Temple and Schur bounds for Cu₃Cr as a triangle with a dangling site

Sites 1, 2, 3 are Cu²⁺ (s = 1/2); site 4 is Cr³⁺ (s = 3/2). H = Σ J Sᵢ·Sⱼ over 4 bonds (model values, cm⁻¹):
J = 60 on 1–2
J = 25 on 2–3
J = 20 on 3–4
J = −20 on 1–3
Bound E(S), the lowest energy of total spin S, and find the ground state's spin.

Bounds are rounded outwards (lower ones down, upper ones up), and the squared elements w and the terms of Schur's sum are rounded up. Errors and differences come from the printed numbers.

With S(…) summing spins, H is H₀ = 60 S₁·S₂ + 20 S(1,2,4)·S₃ plus V = −40 S₁·S₃ + 5 S₂·S₃. If S(1,2) and S(1,2,4) have spins a and b, H₀ has Kambe's levels ε = 30 a(a+1) − 10 b(b+1) + 10 S(S+1) − 52.5. Piece by piece,
  −40 S₁·S₃ ≥ −40×(1/2)×(1/2) = −10
  5 S₂·S₃ ≥ −5×(1/2)×(1/2 + 1) = −3.75
So V ≥ −10 − 3.75 = −13.75.

By Weyl, a sector's nth level is at least its nth ε − 13.75; ρ is this bound for n = 2. Its first Kambe state has ⟨H⟩ = η ≥ E, where each bond of V adds J × projection factors × the dot product of the groups it joins. V's squared elements w to other states follow from 6j symbols, and only nonzero ones are listed. Temple gives E ≥ η − Σw/(ρ − η) if η < ρ. The Schur complement gives E ≥ L if L < ρ and Σ w/(ε − 13.75 − L) ≤ η − L.

S = 1, 3 multiplets: (a, b) = (0, 3/2) at ε = −70, (1, 3/2) at −10, (1, 1/2) at 20.
  η = −70 + 0 + 0 = −70, and ρ = −23.75.
  To (1, 3/2) at −10: w = (−40 − 5)²×5/48 < 211
  To (1, 1/2) at 20: w = (−40 − 5)²×1/12 = 168.75
  Temple: E ≥ −70 − 379.75/46.25 ≥ −78.22.
  Schur: L = −76.09 works, as 211/52.34 + 168.75/82.34 ≤ 4.032 + 2.05 = 6.082 ≤ 6.09.

S = 2, 3 multiplets: (a, b) = (0, 3/2) at ε = −30, (1, 5/2) at −20, (1, 3/2) at 30.
  η = −30 + 0 + 0 = −30, and ρ = −33.75.
  To (1, 5/2) at −20: w = (−40 − 5)²×3/20 = 303.75
  To (1, 3/2) at 30: w = (−40 − 5)²×3/80 < 75.94
  Temple fails, as η ≥ ρ.
  Schur: L = −49.93 works, as 303.75/16.18 + 75.94/66.18 ≤ 18.774 + 1.148 = 19.922 ≤ 19.93. Weyl's −43.75 is better.

Diagonalization certifies −74.133 ≤ E(1) ≤ −74.132. Errors from that upper end, relative to η − E ≈ −70 + 74.132 = 4.132, with Schur and Ritz keeping the lowest Kambe states exactly:
  Weyl: ≥ −83.75 (233%)
  Temple: ≥ −78.22 (98.9%)
  1 state: ≥ −76.09 (47%), ≤ −70 (100%)
  2 states: ≥ −74.36 (5.5%), ≤ −73.06 (26%)
Second-order perturbation theory, −70 − 211/60 − 168.75/90 ≈ −75.39, is too low by 30% of η − E.

For other spins Weyl gives E(0) ≥ −13.75 from (1, 1/2), E(3) ≥ 26.25 from (1, 5/2). So S = 1 is lowest, by between −43.75 + 74.132 = 30.382 and −30 + 74.133 = 44.133 cm⁻¹.